Consistent marginals for the spin-½ Ising–Heisenberg J₁–J₂ chain with a Dzyaloshinskii–Moriya term

Each site n ∈ ℤ has a spin Sₙ of length ½ (ħ = 1), and

H = Σₙ [SᶻₙSᶻₙ₊₁ + Sₙ·Sₙ₊₂ + SᶻₙSˣₙ₊₁ − SˣₙSᶻₙ₊₁].

Bound the ground-state energy per site, e, by requiring a cluster's density matrix to look translation invariant.

Gaps and percentages come from the printed, rounded numbers, unless stated otherwise.

On S₁…S₅, sharing each term equally among its copies gives

K = (1/4) (Sᶻ₁Sᶻ₂ + Sᶻ₂Sᶻ₃ + Sᶻ₃Sᶻ₄ + Sᶻ₄Sᶻ₅ + Sᶻ₁Sˣ₂ − Sˣ₁Sᶻ₂ + Sᶻ₂Sˣ₃ − Sˣ₂Sᶻ₃ + Sᶻ₃Sˣ₄ − Sˣ₃Sᶻ₄ + Sᶻ₄Sˣ₅ − Sˣ₄Sᶻ₅) + (1/3) (S₁·S₃ + S₂·S₄ + S₃·S₅),

whose translates add up to H. The lowest of the 32 levels of K is −0.7306. So e ≥ −0.7306 (bounds are verified and rounded outwards). Averaged over translations, the true state has the same reduced density matrix (marginal) on S₁…S₄ and S₂…S₅, and minimizing ⟨K⟩ under that condition raises the bound to −0.6909. To see what matters, each row below requires one more operator to have the same mean on all its copies in the cluster. Each was picked for its gain and simplicity, from up to 13 tried at that step.

operator | copies' means in the previous optimal density matrix | e ≥ | part of the full gain so far | lost if only this row is dropped (from unrounded values)
Sₙ·Sₙ₊₂ | −0.44, −0.55, −0.44 | −0.7213 | 23% | 63%
SᶻₙSˣₙ₊₁ − SˣₙSᶻₙ₊₁ | −0.285, −0.232, −0.232, −0.285 | −0.7064 | 61% | 23%
SᶻₙSᶻₙ₊₁ | −0.048, 0.0003, 0.0003, −0.048 | −0.7027 | 70% | 10%
SʸₙSʸₙ₊₁ | −0.029, −0.039, −0.039, −0.029 | −0.7015 | 73% | 5%
SᶻₙSʸₙ₊₁Sᶻₙ₊₂Sʸₙ₊₃ | 0.018, 0.025 | −0.6995 | 78% | 5%

The multipliers of these conditions add terms that cancel between translates. Rounded, they give the certificate

K′ = 0.15 Sᶻ₁Sᶻ₂ + 0.35 Sᶻ₂Sᶻ₃ + 0.3 Sᶻ₃Sᶻ₄ + 0.2 Sᶻ₄Sᶻ₅ + 0.45 S₁·S₃ + 0.55 S₃·S₅ − 0.2 (Sᶻ₁Sˣ₂ − Sˣ₁Sᶻ₂) + 0.85 (Sᶻ₂Sˣ₃ − Sˣ₂Sᶻ₃) + 0.45 (Sᶻ₃Sˣ₄ − Sˣ₃Sᶻ₄) − 0.1 (Sᶻ₄Sˣ₅ − Sˣ₄Sᶻ₅) + 0.1 Sʸ₁Sʸ₂ − 0.35 Sʸ₂Sʸ₃ + 0.05 Sʸ₃Sʸ₄ + 0.2 Sʸ₄Sʸ₅ − 0.5 Sᶻ₁Sʸ₂Sᶻ₃Sʸ₄ + 0.5 Sᶻ₂Sʸ₃Sᶻ₄Sʸ₅.

The lowest of the 32 levels of K′ is −0.70012. So e ≥ −0.7002. The last row's −0.6995 uses the multipliers before rounding, and the full −0.6909 uses all the conditions, in separate certificates.

Matrix-product states of bond dimension χ give e ≤ −0.577 (χ = 2), −0.627 (χ = 4), −0.633 (χ = 8), −0.637 (χ = 16) and −0.638 (χ = 32). The best product state found has −0.506, so the correlation energy is about 0.132. The table's three lower bounds impose no condition, equal means for the terms of H, and equal marginals. The gap from the third to −0.638 is given relative to the correlation energy.

cluster | states | no condition | terms of H | marginals | gap | time
S₁S₂S₃ | 8 | −0.866 | −0.866 | −0.865 | 172% | 0.4 s
S₁…S₄ | 16 | −0.872 | −0.865 | −0.865 | 172% | 0.02 s
S₁…S₅ | 32 | −0.7306 | −0.7027 | −0.6909 | 40% | 0.03 s
S₁…S₆ | 64 | −0.727 | −0.694 | −0.681 | 33% | 0.2 s
S₁…S₇ | 128 | −0.694 | −0.674 | −0.670 | 24% | 3 s

Hence −0.670 ≤ e ≤ −0.638. The lower bound comes from the marginals on S₁…S₇, by a separate certificate that is not printed. On S₁…S₇, operators outside H close 11% of the gap left at −0.674.

uncertified mean | optimum on 5 spins | on 7 | trial state
SᶻₙSᶻₙ₊₁ | −0.013 | −0.012 | −0.015
Sₙ·Sₙ₊₂ | −0.412 | −0.400 | −0.365
SᶻₙSˣₙ₊₁ − SˣₙSᶻₙ₊₁ | −0.267 | −0.257 | −0.259
SʸₙSʸₙ₊₁ | −0.038 | −0.036 | −0.035
SᶻₙSʸₙ₊₁Sᶻₙ₊₂Sʸₙ₊₃ | 0.020 | 0.018 | 0.014

The optimum has entropy 1.23 bits on S₁…S₅ but 1.56 on S₁…S₄, a drop that no translation-invariant state can have. On S₁…S₇ the drop is 0.57 bits.

With coefficient g on O = SᶻₙSˣₙ₊₁ − SˣₙSᶻₙ₊₁, equal marginals within S₁…S₆ and freshly optimized trial states with χ ≤ 16 give:

g | e ≥ | e ≤ | product state | gap | ⟨O⟩ at the optimum | in the trial state
0.25 | −0.520 | −0.472 | −0.320 | 32% | −0.108 | −0.156
0.5 | −0.557 | −0.518 | −0.382 | 29% | −0.189 | −0.209
1 | −0.681 | −0.637 | −0.506 | 34% | −0.283 | −0.259
1.5 | −0.826 | −0.772 | −0.631 | 38% | −0.297 | −0.281
2 | −0.978 | −0.916 | −0.755 | 39% | −0.307 | −0.292